CO₂²¹⁺ as a scalene triangle: a two-sided bound from Temple's inequality, with the next level bounded by Sturmians

An electron moves around these fixed nuclei, with positions (x, y, z) in bohr:
  1: charge 6 at (−0.15, −0.05, 0)
  2: charge 8 at (0.07, −0.07, 0)
  3: charge 8 at (−0.01, 0.08, 0)
E is the ground-state energy. In atomic units, without the constant repulsion between the nuclei, H = −∇²/2 + V, where V is the sum over the nuclei of −(charge)/(distance from the nucleus). Write Δ for ∇².
A variational calculation with many Gaussians gives E ≈ −115.62 (computed). It guides the search, but the proof does not rely on it. The task is to bound E from both sides, without a basis set. Proved bounds are rounded outwards at each step, and the window comes from the printed bounds.

Let E₁ be the next level among states that are even in z, as the lowest one is. On these states (H − E)(H − E₁) ≥ 0, as no level lies between. For a trial state with mean ⟨H⟩ < E₁ and variance σ² = ⟨H²⟩ − ⟨H⟩², that gives
  ⟨H⟩ − σ²/(E₁ − ⟨H⟩) ≤ E ≤ ⟨H⟩ (Temple's inequality).
E₁ may be replaced by a proved lower bound that is still above ⟨H⟩, but not by a variational estimate, which is too high. So first bound E₁ from below.

Let T = (k² − ∇²)/2. By the Birman–Schwinger principle, H has as many levels below −k²/2 as −kT⁻¹V has eigenvalues above k. For one nucleus of charge Z, that operator's eigenvalues are Z/n, and its eigenfunctions are the Sturmians of shell n, which are hydrogen-like orbitals that all have the exponent k. Keep the shells n ≤ N on each nucleus, and raise its other eigenvalues to Z/(N + 1). In the inner product ⟨f|T|g⟩, that gives
  −kT⁻¹V ≤ C + F,
where the number C is the sum of Z/(N + 1) over the nuclei, and F is the sum of Z(1/n − 1/(N + 1)) times the projection on each shell that is kept. F has finite rank, so its eigenvalues are those of a small matrix of the Sturmians' overlaps. These are polynomials times exponentials, such as (1 + kR) exp(−kR) for two 1s Sturmians a distance R apart. If C plus F's second largest eigenvalue on these states is at most k, then E₁ ≥ −k²/2. Each step tries one more shell on each group of nuclei, up to N = 3, and keeps the best if it gains enough. Here are the smallest such k, rounded up, as shells are added, where N is listed for the groups of nuclei {1}, {2} and {3}:
  N | size of the matrix | C | k | F's two largest eigenvalues | −k²/2, rounded down
  1, 1, 1 | 3 | 11.000 | 13.9 | 5.708, 2.823 | −97
  2, 1, 1 | 6 | 10.000 | 13.4 | 6.477, 3.392 | −90
  1, 2, 1 | 6 | 9.667 | 13.5 | 6.924, 3.763 | −92
  1, 1, 2 | 6 | 9.667 | 13.3 | 7.021, 3.560 | −89 (kept)
  2, 1, 2 | 9 | 8.667 | 12.5 | 7.973, 3.775 | −79 (kept)
  1, 2, 2 | 9 | 8.333 | 12.7 | 8.337, 4.313 | −81
  1, 1, 3 | 12 | 9.000 | 13.2 | 7.678, 4.140 | −88
  3, 1, 2 | 15 | 8.167 | 12.4 | 8.456, 4.215 | −77
  2, 2, 2 | 12 | 7.333 | 11.9 | 9.370, 4.491 | −71 (kept)
  2, 1, 3 | 15 | 8.000 | 12.3 | 8.683, 4.300 | −76
  3, 2, 2 | 18 | 6.833 | 11.7 | 9.909, 4.828 | −69 (kept)
  2, 3, 2 | 18 | 6.667 | 11.8 | 10.047, 5.090 | −70
  2, 2, 3 | 18 | 6.667 | 11.7 | 10.094, 5.011 | −69
One more step, not shown, raises the bound by less than 5% of its distance from the computed E, so it is not kept. At k = 11.7, the condition was verified in interval arithmetic, which proves E₁ ≥ −69.

Terms that are alike share a coefficient, and are written as sums:
  Σ is over all the nuclei
  Σ_A is over nucleus 1
  Σ_B is over nucleus 2
  Σ_C is over nucleus 3
  Σ_K is over the pair (2, 3), 0.17 apart
  Σ_L is over the pair (1, 2), 0.22 apart
  Σ_M is over the pair (1, 3), 0.19 apart
  Σ_T is over the triple (1, 2, 3)
Inside a sum, a, b and d are the electron's distances from the first, second and third nucleus. So |∇a| = 1 and Δa = 2/a, and c = ∇a·∇b is the cosine of the angle between the directions to the two nuclei. Also r² = x² + y² + z².

Now take ψ = P, with P a combination of Slater-like functions, so that Hψ = VP − ΔP/2. The variance is the mean square of Hψ/ψ − ⟨H⟩, the deviation of the local energy. The tables of regions show where that is large, but do not steer the search. Each round scans a fixed list of functions, with exponents and constants sized from the variational calculation, skipping any that are nearly combinations of those in use. Of the candidates that do not raise ⟨H⟩ too far, it keeps the one that gives the least σ². The others shown are sampled afterwards, favouring a low σ² or ⟨H⟩ but leaving out near-ties with the one kept. These rounds are only computed, and the last state is then treated rigorously.

Using the computed E, draw an exponent at random near 0.9√(−2E), and round it. Start with equal orbitals on all the nuclei, P = Σ(exp(−14a)).
Then ⟨H⟩ ≈ −109 and σ² ≈ 3800. Temple's correction is about 3800/40 ≈ 95.

Round 1. The variance comes from these regions:
  region | probability | share of σ² | mean deviation there
  within 0.05 of nucleus 1 | 4% | 50% | 140
  within 0.05 of nucleus 2 | 5% | 18% | 70
  within 0.05 of nucleus 3 | 5% | 16% | 60
  in between | 80% | 16% | −14
  over 0.2 from every nucleus | 6% | under 0.5% | −10
Some of the candidates have these Laplacians:
  f = Σ_K(exp(−2.8a − 11.2b)), Δf = Σ_K((−5.6/a − 22.4/b + 7.84(17 + 8c)) exp(−2.8a − 11.2b)).
  f = exp(−20√(0.05 + r²)), Δf = (400r²/(0.05 + r²) + 20r²/((0.05 + r²)√(0.05 + r²)) − 60/√(0.05 + r²)) exp(−20√(0.05 + r²)).
  f = Σ_M(exp(−7a − 7b)), Δf = Σ_M((−14/a − 14/b + 98 + 98c) exp(−7a − 7b)).
  f = Σ_B(exp(−14a)/(0.3 + a)), Δf = Σ_B((−28/(a(0.3 + a)) + 196/(0.3 + a) − 2/(a(0.3 + a)²) + 28/(0.3 + a)² + 2/(0.3 + a)³) exp(−14a)).
  f = Σ_K((a + b) exp(−7a − 7b)), Δf = Σ_K((2/a + 2/b − 56 − 14a/b − 14b/a + 98a + 98b − 28c + 98ac + 98bc) exp(−7a − 7b)).
With the coefficients that minimize σ² for each of the 90 candidates, the results include:
  function | its coefficient | ⟨H⟩ | σ²
  Σ_T(exp(−4.7a − 4.7b − 4.7d)) | 11 | −114.12 | 229
  Σ_K(exp(−2.8a − 11.2b)) | 4.7 | −110.90 | 1620
  exp(−20√(0.05 + r²)) | 92 | −115.03 | 302
  Σ_M(exp(−7a − 7b)) | 11 | −107.09 | 972
  Σ_B(exp(−14a)/(0.3 + a)) | −0.060 | −108.98 | 3670
  Σ_K((a + b) exp(−7a − 7b)) | 15 | −112.10 | 565
Keep Σ_T(exp(−4.7a − 4.7b − 4.7d)). Rounded, P = Σ(exp(−14a)) + 10 Σ_T(exp(−4.7a − 4.7b − 4.7d)).
Then ⟨H⟩ ≈ −114.1 and σ² ≈ 230. Temple's correction is about 230/45 ≈ 5.1.

Round 2. The variance comes from these regions:
  region | probability | share of σ² | mean deviation there
  within 0.05 of nucleus 1 | 3% | 51% | 48
  within 0.05 of nucleus 2 | 3% | 3% | −14
  within 0.05 of nucleus 3 | 4% | 9% | −19
  in between | 84% | 37% | within ±0.5
  over 0.2 from every nucleus | 6% | under 0.5% | −2.1
Some of the candidates have these Laplacians:
  f = Σ_L(exp(−14a − 7b)), Δf = Σ_L((−28/a − 14/b + 245 + 196c) exp(−14a − 7b)).
  f = Σ_L(exp(−20a − 20b)), Δf = Σ_L((−40/a − 40/b + 800 + 800c) exp(−20a − 20b)).
  f = Σ_L(exp(−14a)/(0.1 + b)), Δf = Σ_L((−28/(a(0.1 + b)) + 196/(0.1 + b) − 2/(b(0.1 + b)²) + 28c/(0.1 + b)² + 2/(0.1 + b)³) exp(−14a)).
  f = Σ_L((a² − b²) exp(−40a)), Δf = Σ_L((−240a + 80b²/a + 1600a² − 1600b² + 160bc) exp(−40a)).
  f = Σ_A(a² exp(−20a)), Δf = Σ_A((6 − 120a + 400a²) exp(−20a)).
  f = Σ_L(exp(−11.2a − 2.8b)), Δf = Σ_L((−22.4/a − 5.6/b + 7.84(17 + 8c)) exp(−11.2a − 2.8b)).
With the coefficients that minimize σ² for each of the 89 candidates, the results include:
  function | its coefficient | ⟨H⟩ | σ²
  Σ_L(exp(−14a − 7b)) | −3.2 | −115.13 | 53.6
  Σ_L(exp(−20a − 20b)) | −14 | −114.38 | 173
  Σ_L(exp(−14a)/(0.1 + b)) | −0.25 | −115.33 | 39.6
  Σ_L((a² − b²) exp(−40a)) | 4.6 | −114.29 | 147
  Σ_A(a² exp(−20a)) | 87 | −113.77 | 177
  Σ_L(exp(−11.2a − 2.8b)) | −1.7 | −115.36 | 58.1
Keep Σ_L(exp(−14a)/(0.1 + b)). Rounded, P = Σ(exp(−14a)) + 7 Σ_T(exp(−4.7a − 4.7b − 4.7d)) − 0.25 Σ_L(exp(−14a)/(0.1 + b)).
Then ⟨H⟩ ≈ −115.34 and σ² ≈ 40. Temple's correction is about 40/46 ≈ 0.87.

Round 3. The variance comes from these regions:
  region | probability | share of σ² | mean deviation there
  within 0.05 of nucleus 1 | 2% | 3% | −1
  within 0.05 of nucleus 2 | 4% | 8% | within ±0.5
  within 0.05 of nucleus 3 | 4% | 9% | within ±0.5
  in between | 83% | 79% | within ±0.5
  over 0.2 from every nucleus | 7% | 1% | 0.6
Some of the candidates have these Laplacians:
  f = x exp(−20√(0.02 + r²)), Δf = (400r²x/(0.02 + r²) + 20r²x/((0.02 + r²)√(0.02 + r²)) − 100x/√(0.02 + r²)) exp(−20√(0.02 + r²)).
  f = Σ_C(exp(−14a)), Δf = Σ_C((196 − 28/a) exp(−14a)).
  f = Σ_K(a exp(−14b)), Δf = Σ_K((2/a − 28a/b + 196a − 28c) exp(−14b)).
  f = x exp(−14√(0.05 + r²))/(0.05 + r²), Δf = (−70x/((0.05 + r²)√(0.05 + r²)) − 10x/(0.05 + r²)² + 196r²x/(0.05 + r²)² + 70r²x/((0.05 + r²)²√(0.05 + r²)) + 8r²x/(0.05 + r²)³) exp(−14√(0.05 + r²)).
With the coefficients that minimize σ² for each of the 88 candidates, the results include:
  function | its coefficient | ⟨H⟩ | σ²
  Σ_T(abd exp(−4.7a − 4.7b − 4.7d)) | 12 | −115.33 | 39.1
  x exp(−20√(0.02 + r²)) | 34 | −115.55 | 16.2
  Σ_C(exp(−14a)) | no gain (meaning under about 1%)
  Σ_K(a exp(−14b)) | no gain
  x exp(−14√(0.05 + r²))/(0.05 + r²) | 1.9 | −115.55 | 18.6
Keep x exp(−20√(0.02 + r²)). Rounded, P = Σ(exp(−14a)) + 7.3 Σ_T(exp(−4.7a − 4.7b − 4.7d)) − 0.25 Σ_L(exp(−14a)/(0.1 + b)) + 30x exp(−20√(0.02 + r²)).
Then ⟨H⟩ ≈ −115.54 and σ² ≈ 17. Temple's correction is about 17/47 ≈ 0.36.

Round 4. The variance comes from these regions:
  region | probability | share of σ² | mean deviation there
  within 0.05 of nucleus 1 | 2% | 6% | 2
  within 0.05 of nucleus 2 | 4% | 2% | −1.2
  within 0.05 of nucleus 3 | 4% | 17% | −1
  in between | 83% | 72% | within ±0.05
  over 0.2 from every nucleus | 7% | 3% | 0.9
Some of the candidates have these Laplacians:
  f = y² exp(−14√(0.02 + r²))/(0.02 + r²), Δf = (2/(0.02 + r²) − 98y²/((0.02 + r²)√(0.02 + r²)) − 14y²/(0.02 + r²)² + 196r²y²/(0.02 + r²)² + 70r²y²/((0.02 + r²)²√(0.02 + r²)) + 8r²y²/(0.02 + r²)³) exp(−14√(0.02 + r²)).
  f = Σ_M(ab exp(−7a − 7b)), Δf = Σ_M((2a/b + 2b/a − 14a(2 + c) − 14b(2 + c) + 2c + 98ab(1 + c)) exp(−7a − 7b)).
  f = y exp(−14√(0.05 + r²))/(0.05 + r²), Δf = (−70y/((0.05 + r²)√(0.05 + r²)) − 10y/(0.05 + r²)² + 196r²y/(0.05 + r²)² + 70r²y/((0.05 + r²)²√(0.05 + r²)) + 8r²y/(0.05 + r²)³) exp(−14√(0.05 + r²)).
  f = Σ_M(exp(−2.8a − 11.2b)), Δf = Σ_M((−5.6/a − 22.4/b + 7.84(17 + 8c)) exp(−2.8a − 11.2b)).
With the coefficients that minimize σ² for each of the 87 candidates, the results include:
  function | its coefficient | ⟨H⟩ | σ²
  Σ_K((a + b) exp(−7a − 7b)) | 1.4 | −115.558 | 12.5
  Σ_L(exp(−20a − 20b)) | no gain
  y² exp(−14√(0.02 + r²))/(0.02 + r²) | 1.3 | −115.566 | 10.5
  Σ_M(ab exp(−7a − 7b)) | 3.2 | −115.540 | 15.7
  y exp(−14√(0.05 + r²))/(0.05 + r²) | 0.67 | −115.576 | 13.5
  Σ_M(exp(−2.8a − 11.2b)) | no gain
Keep y² exp(−14√(0.02 + r²))/(0.02 + r²). Rounded, P = Σ(exp(−14a)) + 7.3 Σ_T(exp(−4.7a − 4.7b − 4.7d)) − 0.25 Σ_L(exp(−14a)/(0.1 + b)) + 34x exp(−20√(0.02 + r²)) + 1.3y² exp(−14√(0.02 + r²))/(0.02 + r²).
Then ⟨H⟩ ≈ −115.56 and σ² ≈ 11. Temple's correction is about 11/47 ≈ 0.23.

Round 5. The variance comes from these regions:
  region | probability | share of σ² | mean deviation there
  within 0.05 of nucleus 1 | 1% | 9% | 1
  within 0.05 of nucleus 2 | 4% | 3% | −1.9
  within 0.05 of nucleus 3 | 5% | 14% | −1
  in between | 83% | 68% | within ±0.05
  over 0.2 from every nucleus | 7% | 6% | 1.3
Some of the candidates have these Laplacians:
  f = Σ_B(exp(−40a)), Δf = Σ_B((1600 − 80/a) exp(−40a)).
  f = y exp(−20√(0.02 + r²)), Δf = (400r²y/(0.02 + r²) + 20r²y/((0.02 + r²)√(0.02 + r²)) − 100y/√(0.02 + r²)) exp(−20√(0.02 + r²)).
  f = Σ_L((a − b) exp(−14a)), Δf = Σ_L((2/a − 2/b − 56 + 28b/a + 196a − 196b + 28c) exp(−14a)).
  f = Σ_B(exp(−14a)/(0.1 + a)), Δf = Σ_B((−28/(a(0.1 + a)) + 196/(0.1 + a) − 2/(a(0.1 + a)²) + 28/(0.1 + a)² + 2/(0.1 + a)³) exp(−14a)).
With the coefficients that minimize σ² for each of the 86 candidates, the results include:
  function | its coefficient | ⟨H⟩ | σ²
  Σ_B(exp(−40a)) | no gain
  exp(−20√(0.05 + r²)) | 11 | −115.582 | 9.00
  y exp(−20√(0.02 + r²)) | 13 | −115.592 | 7.40
  Σ_L((a − b) exp(−14a)) | 0.31 | −115.564 | 9.89
  Σ_B(exp(−14a)/(0.1 + a)) | 0.0017 | −115.564 | 10.3
Keep y exp(−20√(0.02 + r²)). Rounded, P = Σ(exp(−14a)) + 7.4 Σ_T(exp(−4.7a − 4.7b − 4.7d)) − 0.25 Σ_L(exp(−14a)/(0.1 + b)) + 34x exp(−20√(0.02 + r²)) + 1.4y² exp(−14√(0.02 + r²))/(0.02 + r²) + 10y exp(−20√(0.02 + r²)).
Then ⟨H⟩ ≈ −115.59 and σ² ≈ 7.6. Temple's correction is about 7.6/47 ≈ 0.16.

Round 6. The variance comes from these regions:
  region | probability | share of σ² | mean deviation there
  within 0.05 of nucleus 1 | 1% | 13% | 1
  within 0.05 of nucleus 2 | 4% | 5% | −2.3
  within 0.05 of nucleus 3 | 5% | 11% | −0.9
  in between | 83% | 63% | within ±0.05
  over 0.2 from every nucleus | 7% | 8% | 1.4
Some of the candidates have these Laplacians:
  f = Σ_L(b exp(−14a)), Δf = Σ_L((2/b − 28b/a + 196b − 28c) exp(−14a)).
  f = Σ_M(exp(−14b)/(0.3 + a)), Δf = Σ_M((−28/(b(0.3 + a)) + 196/(0.3 + a) − 2/(a(0.3 + a)²) + 28c/(0.3 + a)² + 2/(0.3 + a)³) exp(−14b)).
  f = Σ_M(b² exp(−14a)), Δf = Σ_M((6 − 28b²/a + 196b² − 56bc) exp(−14a)).
  f = y exp(−14√(0.02 + r²))/(0.02 + r²), Δf = (−70y/((0.02 + r²)√(0.02 + r²)) − 10y/(0.02 + r²)² + 196r²y/(0.02 + r²)² + 70r²y/((0.02 + r²)²√(0.02 + r²)) + 8r²y/(0.02 + r²)³) exp(−14√(0.02 + r²)).
  f = Σ_L(a² exp(−14b)), Δf = Σ_L((6 − 28a²/b + 196a² − 56ac) exp(−14b)).
With the coefficients that minimize σ² for each of the 85 candidates, the results include:
  function | its coefficient | ⟨H⟩ | σ²
  Σ_L(b exp(−14a)) | −0.52 | −115.606 | 5.71
  Σ_M(exp(−14b)/(0.3 + a)) | no gain
  Σ_K((a + b) exp(−7a − 7b)) | 0.46 | −115.591 | 7.09
  Σ_M(b² exp(−14a)) | −1.4 | −115.607 | 6.16
  y exp(−14√(0.02 + r²))/(0.02 + r²) | no gain
  Σ_L(a² exp(−14b)) | 0.69 | −115.594 | 7.04
Keep Σ_L(b exp(−14a)). Rounded, P = Σ(exp(−14a)) + 7.2 Σ_T(exp(−4.7a − 4.7b − 4.7d)) − 0.22 Σ_L(exp(−14a)/(0.1 + b)) + 36x exp(−20√(0.02 + r²)) + 1.3y² exp(−14√(0.02 + r²))/(0.02 + r²) + 15y exp(−20√(0.02 + r²)) − 0.5 Σ_L(b exp(−14a)).
Then ⟨H⟩ ≈ −115.61 and σ² ≈ 5.7. Temple's correction is about 5.7/47 ≈ 0.12.
One more round still finds a gain, but only six rounds were planned, so stop here.

For the last state kept, integration with interval arithmetic on boxes, with separate bounds at the nuclei and far away, gives −115.616 ≤ ⟨H⟩ ≤ −115.595 and σ² ≤ 5.80. Temple's correction is at most 5.80/46.5 ≤ 0.125, which proves −115.741 ≤ E ≤ −115.595, a window of 0.15.